Critical couplings of the tail 1/r⁵ + 4/r¹⁰ outside a hard core, from Birman–Schwinger traces

In the continuum in three dimensions, H = −∇² − g v(r) (ħ = 1, mass ½), with v(r) = 1/r⁵ + 4/r¹⁰ outside a hard core at r = 1, where the wavefunction vanishes. Bound states with ℓ = 0 appear at couplings g₁ < g₂ < …. Bound the first two from the sums Tₙ = Σⱼ gⱼ⁻ⁿ, then repeat for ℓ = 1 and for ℓ = 2.

Bounds are rounded outwards (lower ones down, upper ones up). Percentages come from the printed numbers.

At zero energy the decaying radial function is f/r, with f″ = −g v f and f(∞) = 1. It fits the core when the Jost function D(g) = f(1) vanishes. In f = Σ(−g)ⁿfₙ, with f₀ = 1, the step from v fₙ to fₙ₊₁ turns r^(−p) into r^(2−p)/((p − 2)(p − 1)). With D = Σ(−g)ⁿdₙ:

v f₀ = 1/r⁵ + 4/r¹⁰
f₁ = 1/(12r³) + 1/(18r⁸)
d₁ = 1/12 + 1/18 = 5/36 ≈ 0.1388889
v f₁ = 1/(12r⁸) + 7/(18r¹³) + 2/(9r¹⁸)
f₂ = 1/(504r⁶) + 7/(2376r¹¹) + 1/(1224r¹⁶)
d₂ = 1/504 + 7/2376 + 1/1224 = 1625/282744 ≈ 0.005747248
v f₂ = 1/(504r¹¹) + 181/(16632r¹⁶) + 509/(40392r²¹) + 1/(306r²⁶)
f₃ = 1/(45360r⁹) + 181/(3492720r¹⁴) + 509/(15348960r¹⁹) + 1/(183600r²⁴)
d₃ = 1/45360 + 181/3492720 + 509/15348960 + 1/183600 = 140989/1253498400 ≈ 0.0001124764
d₄ ≈ 1.277347×10⁻⁶, d₅ ≈ 9.457624×10⁻⁹, d₆ ≈ 4.922706×10⁻¹¹

Decimals are shown rounded, and later steps use unrounded values. D is the determinant Π(1 − g/gⱼ) of a positive kernel, so T₁ = d₁, T₂ = d₁T₁ − 2d₂, and so on by Newton's identities:

T₂ = 25/1296 − 1625/141372 = 13225/1696464 ≈ 0.007795627
T₃ = 66125/61072704 − 8125/10178784 + 140989/417832800 ≈ 0.0006219262
T₄ ≈ 0.00008637864 − 0.00004480340 + 0.00001562172 − 5.109388×10⁻⁶ ≈ 0.00005208757
T₅ ≈ 4.406724×10⁻⁶, T₆ ≈ 3.736972×10⁻⁷

Positivity means Tₙ^(−1/n) < g₁ < Tₙ₋₁/Tₙ. By Bonferroni's inequalities, the first zero of D cut off at order n is a lower bound for odd n and an upper one for even n. A validated node count gives 11.783246 < g₁ < 11.783247, and brackets give each printed bound's relative error, from the middle of that interval.

n | Tₙ^(−1/n) | Tₙ₋₁/Tₙ | zero at order n
1 | 7.2 (39%) | none | 7.2 (39%)
2 | 11.32 (3.9%) | 17.9 (52%) | none
3 | 11.715 (0.58%) | 12.54 (6.4%) | 11.34 (3.8%)
4 | 11.771 (0.10%) | 11.95 (1.4%) | 11.832 (0.41%)
5 | 11.7808 (0.021%) | 11.821 (0.32%) | 11.7803 (0.025%)
6 | 11.78275 (0.0042%) | 11.7923 (0.077%) | 11.78339 (0.0012%)

Four traces also define a 2×2 Ritz problem, (T₁ − gT₂)(T₃ − gT₄) = (T₂ − gT₃)², or g² − 123.8682g + 1329.324 = 0. Its roots G₁ ≈ 11.8691 and G₂ ≈ 112.00 give g₁ ≤ 11.870, 1.9 times closer than T₃/T₄, and g₂ ≤ 112.0. Taking G₂⁻⁴ ≈ 6.36×10⁻⁹ out of T₄ raises that trace's bound from 11.77108 to g₁ ≥ 11.77144, which removes 3.0% of its error. Taking G₁⁻² ≈ 0.0070985 out of T₂ gives g₂ ≥ 37.8, which is 19% below the node count's g₂ ≈ 46.933.

For ℓ = 1, the divisor is (p − 2)(p + 1):
v f₀ = 1/r⁵ + 4/r¹⁰
f₁ = 1/(18r³) + 1/(22r⁸)
d₁ = 1/18 + 1/22 = 10/99 ≈ 0.1010101
v f₁ = 1/(18r⁸) + 53/(198r¹³) + 2/(11r¹⁸)
f₂ = 1/(972r⁶) + 53/(30492r¹¹) + 1/(1672r¹⁶)
d₂ = 1/972 + 53/30492 + 1/1672 = 105275/31284792 ≈ 0.003365054
d₃ ≈ 0.00005587589, d₄ ≈ 5.559854×10⁻⁷
T₂ = 100/9801 − 105275/15642396 = 54325/15642396 ≈ 0.003472933
T₃ = 271625/774298602 − 526375/1548597204 + 2347711375/14005513112976 ≈ 0.0001785246
T₄ ≈ 0.000018032790 − 0.000011686607 + 5.644029×10⁻⁶ − 2.223942×10⁻⁶ ≈ 9.766270×10⁻⁶
Then g² − 179.0745g + 2917.825 = 0, so 17.888 ≤ g₁ ≤ 18.13 and, from T₂, 48.2 ≤ g₂ ≤ 161.0.

For ℓ = 2, the divisor is (p − 2)(p + 3):
v f₀ = 1/r⁵ + 4/r¹⁰
f₁ = 1/(24r³) + 1/(26r⁸)
d₁ = 1/24 + 1/26 = 25/312 ≈ 0.08012821
v f₁ = 1/(24r⁸) + 8/(39r¹³) + 2/(13r¹⁸)
f₂ = 1/(1584r⁶) + 1/(858r¹¹) + 1/(2184r¹⁶)
d₂ = 1/1584 + 1/858 + 1/2184 = 25/11088 ≈ 0.002254690
v f₂ = 1/(1584r¹¹) + 19/(5148r¹⁶) + 41/(8008r²¹) + 1/(546r²⁶)
f₃ = 1/(199584r⁹) + 1/(72072r¹⁴) + 41/(3651648r¹⁹) + 1/(380016r²⁴)
d₃ = 1/199584 + 1/72072 + 41/3651648 + 1/380016 = 13375/408462912 ≈ 0.00003274471
d₄ ≈ 2.915001×10⁻⁷
T₂ = 625/97344 − 25/5544 = 4775/2498496 ≈ 0.001911150
T₃ = 119375/779530752 − 625/3459456 + 13375/136154304 ≈ 0.00007070689
T₄ ≈ 5.665616×10⁻⁶ − 4.309050×10⁻⁶ + 2.623775×10⁻⁶ − 1.166000×10⁻⁶ ≈ 2.814341×10⁻⁶
Then g² − 238.3584g + 5309.389 = 0, so 24.415 ≤ g₁ ≤ 24.87 and, from T₂, 58.2 ≤ g₂ ≤ 214.

In these two cases node counts give g₁ ≈ 17.921 and 24.482, and g₂ ≈ 61.965 and 77.014, so g₂/g₁ goes from 3.98 to 3.46 and 3.15. Bargmann's 1/T₁ now falls short of g₁ by 45% and 49%, and T₂^(−1/2) by 5.3% and 6.6%. Since 24.87 < 37.8, the first ℓ = 2 level binds before the second ℓ = 0 level.